Torsional levels of 3-phenylthiophene

Let φ be the C–C–C–C(also bonded to H and S) dihedral angle of 3-phenylthiophene (SMILES c1ccc(-c2ccsc2)cc1). In cm⁻¹, on 2π-periodic functions,

H = −F d²/dφ² + V, F = 0.424, V = 302 − 216 cos 2φ + 246 cos 4φ + 48 cos 6φ + 11 cos 8φ.

V was fitted to MP2/def2-TZVP energies along a relaxed scan (rms error 3 cm⁻¹), and F to the inverse reduced moment of inertia; the rounded numbers define H. Let E₀ < E₁ < … be the levels whose states are even in φ and have period π. Bound the ground level E₀ and the spacings above it, and find what they prove about the shape of 3-phenylthiophene. All claims are about this model, not about experiment.

Bounds, including derived ones, the tabulated min U and any figure marked "at least" or "at most", are rounded outwards (lower ones down, upper ones up). Percentages come from the printed numbers.

Between 0° and 90°, V peaks at 0° (391.0) and 90° (727.0). The well at 35° has V = 0.016 and V″ = 4686.82, so its harmonic quantum is √(2·0.424·4686.82) = 63.043 and its harmonic ground level 31.538.

For any S(φ), Barta's inequality with exp S gives E₀ ≥ min U, where U = V − 0.424(S″ + S′²). A cosine series S makes U a polynomial in cos 2φ, whose minimum is checked by Sturm's theorem.

S = 6.2 cos 2φ − 4.35 cos 4φ gives U ≈ 205.22 − 114.00 cos 2φ + 249.09 cos 4φ − 43.48 cos 6φ + 75.19 cos 8φ, with the minima 25.61 at 33° and 25.81 at 52°.

S = 2.85 cos 2φ − 3.142 cos 4φ − 0.93 cos 6φ gives a U with the minima 29.69 at 31° and 29.69 at 40°.

S = 6.1252 cos 2φ − 5.5993 cos 4φ + 0.0123 cos 6φ − 0.3784 cos 8φ gives a U with the minima 30.514 at 30°, 30.517 at 39° and 30.514 at 59°.

cosines in S | best min U found | distance to the upper bound 30.984112, relative to the zero-point energy 31.0 | time
1 | 0.0 | 99.9% | 60 ms
2 | 25.6 | 17% | 90 ms
3 | 29.6 | 4.5% | 100 ms
4 | 30.51 | 1.5% | 200 ms
6 | 30.913 | 0.23% | 300 ms
8 | 30.970 | 0.046% | 500 ms
12 | 30.98319 | 0.0030% | 1.5 s

Excited levels need another argument. Keep cos mφ for even m ≤ M. Within the omitted waves H ≥ 0.424m², and only the first 4 of them couple back, so a finite matrix bounds every level from below. That floor passes E₁ only from m ≈ √(91.78/0.424) = 14.7. The upper ends are Ritz values, and the results after this table use M = 48.

M | E₀ | E₁ | time
6 | [−58, 60] | [−23, 281] | 4 ms
12 | [−15, 37] | [17, 122] | 6 ms
18 | [28.7, 31.7] | [65, 95] | 8 ms
24 | [30.946, 31.012] | [91.66, 91.89] | 9 ms
30 | [30.98381, 30.98448] | [91.7757, 91.7829] | 10 ms
36 | [30.984110, 30.984114] | [91.77839, 91.77851] | 10 ms
42 | [30.984111, 30.984112] | [91.778427, 91.778429] | 10 ms
48 | [30.984111, 30.984112] | [91.778427, 91.778428] | 20 ms

In this table Barta's bound with 4 cosines is passed at M = 24. The lowest harmonic level, 31.538, is too high by at least 0.55.

With E₁ in [91.778427, 91.778428], the spacing E₁ − E₀ is 60.794 to 60.795. The same truncation works in the other sectors, where the bounds are subtracted before rounding. Among sin mφ with even m, the lowest level is 3.278×10⁻⁸ to 3.371×10⁻⁸ above E₀. Among cos mφ with odd m, the lowest level is at most 5×10⁻¹⁰ above E₀. Among sin mφ with odd m, the lowest level is 3.27×10⁻⁸ to 3.38×10⁻⁸ above E₀. E₀ is about 360.0 below the lowest peak, at 0°.

Gaps and ratios use the printed bounds unless stated. Intermediate decimals and uncertified values are each rounded from full precision, but the harmonic levels use the printed ones.